Bounds on the magnetization curve of the spin-1 Heisenberg antiferromagnet on the pendant-spin martini lattice, J = (1/2, 1, 1, 1/4)

Spins 1 sit on the infinite martini lattice with one extra site hanging from every site. Its 2D cell has eight sites (A1 to A3, B, C1 to C3, D), and B(0,−1) is B shifted by (0,−1) cells. Each cell's ten bonds form four symmetry classes:
class 1, J₁ = 1/2: A1–A2, A1–A3, A2–A3 (making triangles)
class 2, J₂ = 1: A1–B(0,−1), A2–B(−1,0), A3–B (making three-arm stars)
class 3, J₃ = 1: A1–C1, A2–C2, A3–C3 (to the pendant sites, making dimers)
class 4, J₄ = 1/4: B–D (to the pendant sites, making dimers)
H = Σ J Sᵢ·Sⱼ − h Σ Sᶻᵢ counts each bond once, with ħ = 1. Bound the ground-state energy per site e at every h ≥ 0, and the field h* at which all spins become polarized.

Decimal bounds and ranges are rounded outwards (lower ends down, upper ends up). Gaps come from the rounded bounds.

Let c₁, c₂, c₃, c₄ be the mean of ⟨S·S⟩ over each class, and m that of ⟨Sᶻ⟩, which by site letter is m = (3/8)m(A) + (1/8)m(B) + (3/8)m(C) + (1/8)m(D). Then e = (3/16)c₁ + (3/8)c₂ + (3/8)c₃ + (1/32)c₄ − hm. A piece with total spin T has Tᶻ ≤ T, so any rising line under its levels, plotted against T, is an operator inequality in Tᶻ. Averaged over the piece's symmetry copies, it holds for these means in any state. S₁, S₂, … are a piece's spins as listed, and a sum of spins shares its letter with its quantum number.

The bond A1–A2 has levels −2, −1, 1 at T = 0, 1, 2, so c₁ ≥ max[−2, 2m(A) − 2, 4m(A) − 3].
The bond A1–B(0,−1) likewise gives c₂ ≥ max[−2, m(A) + m(B) − 2, 2m(A) + 2m(B) − 3].
The bond A1–C1 likewise gives c₃ ≥ max[−2, m(A) + m(C) − 2, 2m(A) + 2m(C) − 3].
The bond B–D likewise gives c₄ ≥ max[−2, m(B) + m(D) − 2, 2m(B) + 2m(D) − 3].
(a) On the triangle {A1, A2, A3}, T = S₁+S₂+S₃ gives S₁·S₂ + S₁·S₃ + S₂·S₃ = (1/2)T(T+1) − 3. Its lowest level for each T is −3, −2, 0, 3 at T = 0, 1, 2, 3, and Tᶻ averages to 3m(A). So
  3c₁ ≥ max[−3, 3m(A) − 3, 6m(A) − 4, 9m(A) − 6].
(b) On the three-arm star {B, A3, A1(0,1), A2(1,0)}, K = S₂+S₃+S₄ and T = S₁+K give S₁·K = (1/2)T(T+1) − (1/2)K(K+1) − 1. Its lowest level for each T is −2, −3, −4, −1, 3 at T = 0, 1, 2, 3, 4, and Tᶻ averages to 3m(A) + m(B). So
  3c₂ ≥ max[−4, 9m(A) + 3m(B) − 10, 12m(A) + 4m(B) − 13].
(c) On the two-arm star {A1, C1, B(0,−1)}, K = S₂+S₃ and T = S₁+K give S₁·K = (1/2)T(T+1) − (1/2)K(K+1) − 1. Its lowest level for each T is −2, −3, −1, 2 at T = 0, 1, 2, 3, and Tᶻ averages to m(A) + m(B) + m(C). So
  c₂ + c₃ ≥ max[−3, 2m(A) + 2m(B) + 2m(C) − 5, 3m(A) + 3m(B) + 3m(C) − 7].
(d) On the 5-site piece {A1, C1, B(0,−1), A2, A3}, K = S₄+S₅, L = S₂+S₃+K and T = S₁+L give 2S₁·L + S₄·S₅ = T(T+1) − L(L+1) + (1/2)K(K+1) − 4. Its lowest level for each T is −6, −8, −9, −9, −1, 9 at T = 0, 1, 2, 3, 4, 5, and Tᶻ averages to 3m(A) + m(B) + m(C). So
  5c₁ + 2c₂ + 2c₃ ≥ max[−9, 24m(A) + 8m(B) + 8m(C) − 33, 30m(A) + 10m(B) + 10m(C) − 41].

Minimizing e under these, with c₁ ≤ 1, c₂ ≤ 1, c₃ ≤ 1, c₄ ≤ 1, |m(A)| ≤ 1, |m(B)| ≤ 1, |m(C)| ≤ 1 and |m(D)| ≤ 1, gives a broken line:
h | optimal c₁, c₂, c₃, c₄ | optimal m(A), m(B), m(C), m(D) | e ≥
0 to 1/4 | −3/5, −4/3, −5/3, −2 | 11/30, 3/10, −1/30, −3/10 | −13/10 − (1/8)h
1/4 to 1/2 | −3/5, −4/3, −5/3, −1 | 11/30, 3/10, −1/30, 7/10 | −203/160 − (1/4)h
1/2 to 43/50 | −3/5, −4/3, −5/3, 1/3 | 0, 2/3, 1/3, 1 | −589/480 − (1/3)h
43/50 to 8/5 | −13/15, −4/3, −1, −1/3 | 2/15, 1/3, 13/15, 1 | −503/480 − (13/24)h
8/5 to 5/2 | −25/27, −4/3, −23/27, −1/3 | 2/27, 1/3, 1, 1 | −289/288 − (41/72)h
5/2 to 31/8 | −2/3, −4/3, −1/3, −1/3 | 1/3, 1/3, 1, 1 | −73/96 − (2/3)h
31/8 to 17/4 | −1/3, −1, 0, 0 | 1/2, 1/2, 1, 1 | −7/16 − (3/4)h
17/4 to 23/4 | 0, −1, 1/3, −1/3 | 2/3, 1/3, 1, 1 | −25/96 − (19/24)h
23/4 to 6 | 1/2, −1/3, 2/3, 0 | 5/6, 1/2, 1, 1 | 7/32 − (7/8)h
above 6 | 1, 1, 1, 1 | 1, 1, 1, 1 | 31/32 − h
As e is concave in h, and its slope is at least −1, only the corners need proof, each by a positive combination of the inequalities. For example:
  h = 0: e = (1/32)c₄ + (3/10)(c₂ + c₃) + (3/80)(5c₁ + 2c₂ + 2c₃) ≥ −1/16 − 9/10 − 27/80 = −13/10
  h = 5/2: e = (3/16)(−m(C)) + (1/4)(−m(D)) + (1/4)(c₃ − 2m(A) − 2m(C)) + (1/32)(c₄ − 2m(B) − 2m(D)) + (3/16)(c₁ − m(A)) + (1/4)c₂ + (1/8)(c₂ + c₃ − 2m(A) − 2m(B) − 2m(C)) ≥ −3/16 − 1/4 − 3/4 − 3/32 − 3/16 − 1/3 − 5/8 = −233/96
  h = 6: e = (3/2)(−m(C)) + (11/16)(−m(D)) + (9/32)(c₂ − 2m(A) − 2m(B)) + (3/8)(c₃ − 2m(A) − 2m(C)) + (1/32)(c₄ − 2m(B) − 2m(D)) + (3/16)(c₁ − 3m(A)) + (1/32)(3c₂ − 12m(A) − 4m(B)) ≥ −3/2 − 11/16 − 27/32 − 9/8 − 3/32 − 3/8 − 13/32 = −161/32

Trial states give upper bounds. In the cone state the spins have azimuth 0° at A1, 120° at A2, 240° at A3, 60° at B, 180° at C1, 300° at C2, 60° at C3, 240° at D, advancing by 120° and 240° per cell along the axes, and one polar angle θ. So e ≤ −(7/8) sin²θ + (31/32) cos²θ − h cos θ, which is least at cos θ = (16/59)h, up to 1.
State 1 has each class-1 triangle at its lowest level with T = Tᶻ = 2, shared equally by its sites, and the other spins up: c₁ = 0, c₂ = 2/3, c₃ = 2/3, c₄ = 1 and m = 7/8, so e ≤ 17/32 − (7/8)h.
State 2 has all spins up: c₁ = 1, c₂ = 1, c₃ = 1, c₄ = 1 and m = 1, so e ≤ 31/32 − h.

The pieces are added one at a time below. Gaps are relative to 0.875, the size of the trial energy at h = 0. The last column is what the inequalities allow once e is at most the trial energy, before that is rounded.
h | e ≥ from bonds | with (a) | with (b) | with (c) | with (d) | e ≤ | gap | m over its saturated value
0 | −1.938 | −1.750 | −1.500 | −1.375 | −1.300 | −0.875 (cone) | 49% | ≤ 0.63
1 | −2.094 | −1.907 | −1.657 | −1.636 | −1.590 | −1.010 (cone) | 66% | ≤ 0.81
2 | −2.532 | −2.344 | −2.219 | −2.157 | −2.143 | −1.417 (cone) | 83% | 0.05 to 0.91
3 | −3.032 | −2.844 | −2.803 | −2.761 | −2.761 | −2.095 (cone) | 76% | 0.28 to 0.98
4 | −3.594 | −3.448 | −3.448 | −3.438 | −3.438 | −3.031 (state 2) | 47% | 0.48 to 1.00
5 | −4.313 | −4.219 | −4.219 | −4.219 | −4.219 | −4.031 (state 2) | 21% | 0.64 to 1.00

Above h = 6 the lower bound equals the polarized state's energy, so h* ≤ 6. The cone is lower than that state up to h = 59/16. Small tilts εu, with u = −5, 7, −5, 9, 1, −2, 1, 0 on A1, A2, A3, B, C1, C2, C3, D and reversed with each step along the first axis, do better. As Σ(uᵢ − uⱼ)² is 288, 648, 153 and 81 by class, they change a cell's energy by ε²/2 times hΣSᵢuᵢ² − ΣJSᵢSⱼ(uᵢ − uⱼ)² = 186h − 3861/4, which is negative for h < 1287/248. So 5.189 ≤ h* ≤ 6.000.